Freezing one spin at a time: a lower bound for a 2×7 ladder in the Hubbard model

The 14 sites have one orbital each, and the 19 bonds are 1–2–…–7, 8–9–…–14, 1–8, 2–9, 3–10, 4–11, 5–12, 6–13 and 7–14. The Hamiltonian is H = −t Σ hᵢⱼ + U Σ nᵢ↑nᵢ↓, where hᵢⱼ = Σσ (c†ᵢσ cⱼσ + h.c.) hops along a bond. Here t = 1 and U = 2, so energies are in units of t.

We bound E₀, the lowest energy of this finite lattice model with 12 electrons, from below using only 14×14 matrices.

Bounds are rounded outwards (lower ones down, upper ones up), unless marked “about”. Gaps and percentages come from the printed numbers.

The one-electron levels are ±2.848, ±2.414, ±1.765, ±1, ±0.848, ±0.414 and ±0.235, so 12 free electrons close a shell below a gap of 0.179. Minimizing the one-body part and the interaction separately gives about −18.58. From above, the best determinant found, which breaks spin symmetry with |n↑ − n↓| up to 0.37, gives −13.528 and a matrix-product state of bond dimension 200 gives E₀ ≤ −14.285, a correlation energy of 0.757.

Every multiplet has a state with six electrons of each spin. Write H = H↑ + H↓, where H↑ has the up spins' one-body terms and half of the interaction. The down electrons don't move in H↑ (a Falicov–Kimball model), so its minimum is found by freezing them on six sites, raising those by 1, and filling the lowest six levels. H↓ has the same minimum. There are 3,003 patterns, in 777 symmetry classes, and all were bounded in interval arithmetic in 0.04 s. These are the lowest eight and the highest two. A bond is cut if just one of its ends holds a frozen electron.

frozen on | equivalent patterns | bonds cut | moving electrons there | energy ≥
{2, 4, 7, 8, 11, 13} | 2 | 14 | 1.45 | −7.4543
{2, 3, 7, 8, 11, 13} | 4 | 14 | 1.43 | −7.4350
{2, 4, 7, 8, 10, 13} | 4 | 16 | 1.43 | −7.4294
{1, 4, 7, 8, 11, 13} | 4 | 11 | 1.44 | −7.4282
{1, 4, 7, 8, 11, 14} | 1 | 8 | 1.43 | −7.4239
{2, 4, 6, 7, 8, 13} | 4 | 12 | 1.44 | −7.4103
{2, 4, 5, 7, 8, 13} | 4 | 14 | 1.45 | −7.4077
{1, 4, 7, 9, 11, 13} | 2 | 14 | 1.45 | −7.4006
{2, 3, 5, 9, 10, 12} | 2 | 8 | not unique | −6.9644
{2, 3, 4, 5, 6, 10} | 4 | 8 | not unique | −6.9643

With {2, 4, 7, 8, 11, 13} frozen, the filled levels are −2.500, −2.109, −1.262, −0.807, −0.513 and −0.264, and the next is 0.468. Before rounding, the filled levels add up to the table's first energy, so E₀ ≥ 2×(−7.4543) = −14.9086. That closes 85% of the distance from −18.58 to the upper bound and leaves 82% of the correlation energy.

Nothing yet makes the frozen and the moving electrons share one density, as the two spins do at Sᶻ = 0 in any multiplet. Adding Σ wᵢ(nᵢ↑ − nᵢ↓) to H↑ and subtracting it from H↓ leaves H unchanged, and keeps the halves mirror images. A moving electron now pays wᵢ and a frozen one −wᵢ. The table gives mean densities per spin and site for the pattern above, each rounded on its own, and tuned values of w, with w₁ = 0.

equivalent sites | frozen | moving | trial state | w
1, 7, 8, 14 | 1/2 | 0.41 | 0.42 | 0
2, 6, 9, 13 | 1/2 | 0.42 | 0.43 | 0
3, 5, 10, 12 | 0 | 0.54 | 0.45 | 0.04
4, 11 | 1 | 0.26 | 0.39 | 0.01

lowest patterns now | bonds cut | filled levels' sum ≥ | Σw over the pattern | energy ≥
{2, 3, 7, 8, 11, 13} | 14 | −7.3503 | 0.05 | −7.4003
{2, 3, 5, 7, 8, 11} | 14 | −7.3084 | 0.09 | −7.3984
{2, 4, 7, 8, 10, 13} | 16 | −7.3469 | 0.05 | −7.3969
{1, 4, 6, 9, 10, 12} | 15 | −7.3067 | 0.09 | −7.3967
{2, 3, 5, 7, 8, 13} | 14 | −7.3160 | 0.08 | −7.3960
{2, 3, 7, 8, 10, 13} | 12 | −7.3064 | 0.08 | −7.3864

So E₀ ≥ 2×(−7.4003) = −14.8006, and the gap shrinks by 17%, to 68% of the correlation energy. For other U and electron numbers N the same steps give:

U | N | a lowest pattern at w = 0 | bonds cut | E₀ ≥ | with tuned w | E₀ ≤ (determinant)
−4 | 12 | {2, 4, 7, 8, 10, 12} | 16 | −34.204 | −34.180 | −31.406
0.5 | 12 | {2, 4, 7, 8, 11, 13} | 14 | −17.481 | −17.420 | −17.283
4 | 12 | {1, 4, 7, 8, 11, 14} | 8 | −12.680 | −12.519 | −9.805
8 | 12 | {1, 4, 7, 8, 11, 14} | 8 | −10.711 | −10.233 | −6.536
16 | 12 | {1, 4, 7, 8, 11, 14} | 8 | −9.436 | −8.900 | −5.435
2 | 6 | {1, 7, 8} | 4 | −13.265 | −13.118 | −12.749
2 | 8 | {3, 7, 8, 12} | 10 | −14.678 | −14.615 | −13.819
2 | 10 | {1, 2, 6, 7, 9} | 7 | −15.213 | −15.141 | −14.139
2 | 14 | {1, 3, 5, 7, 9, 11, 13} | 19 | −13.991 | −13.991 | −12.268
2 | 16 | {2, 3, 5, 7, 8, 10, 12, 13} | 14 | −10.909 | −10.801 | −9.528
2 | 18 | {1, 2, 3, 4, 5, 7, 10, 11, 12} | 7 | −7.213 | −7.141 | −6.139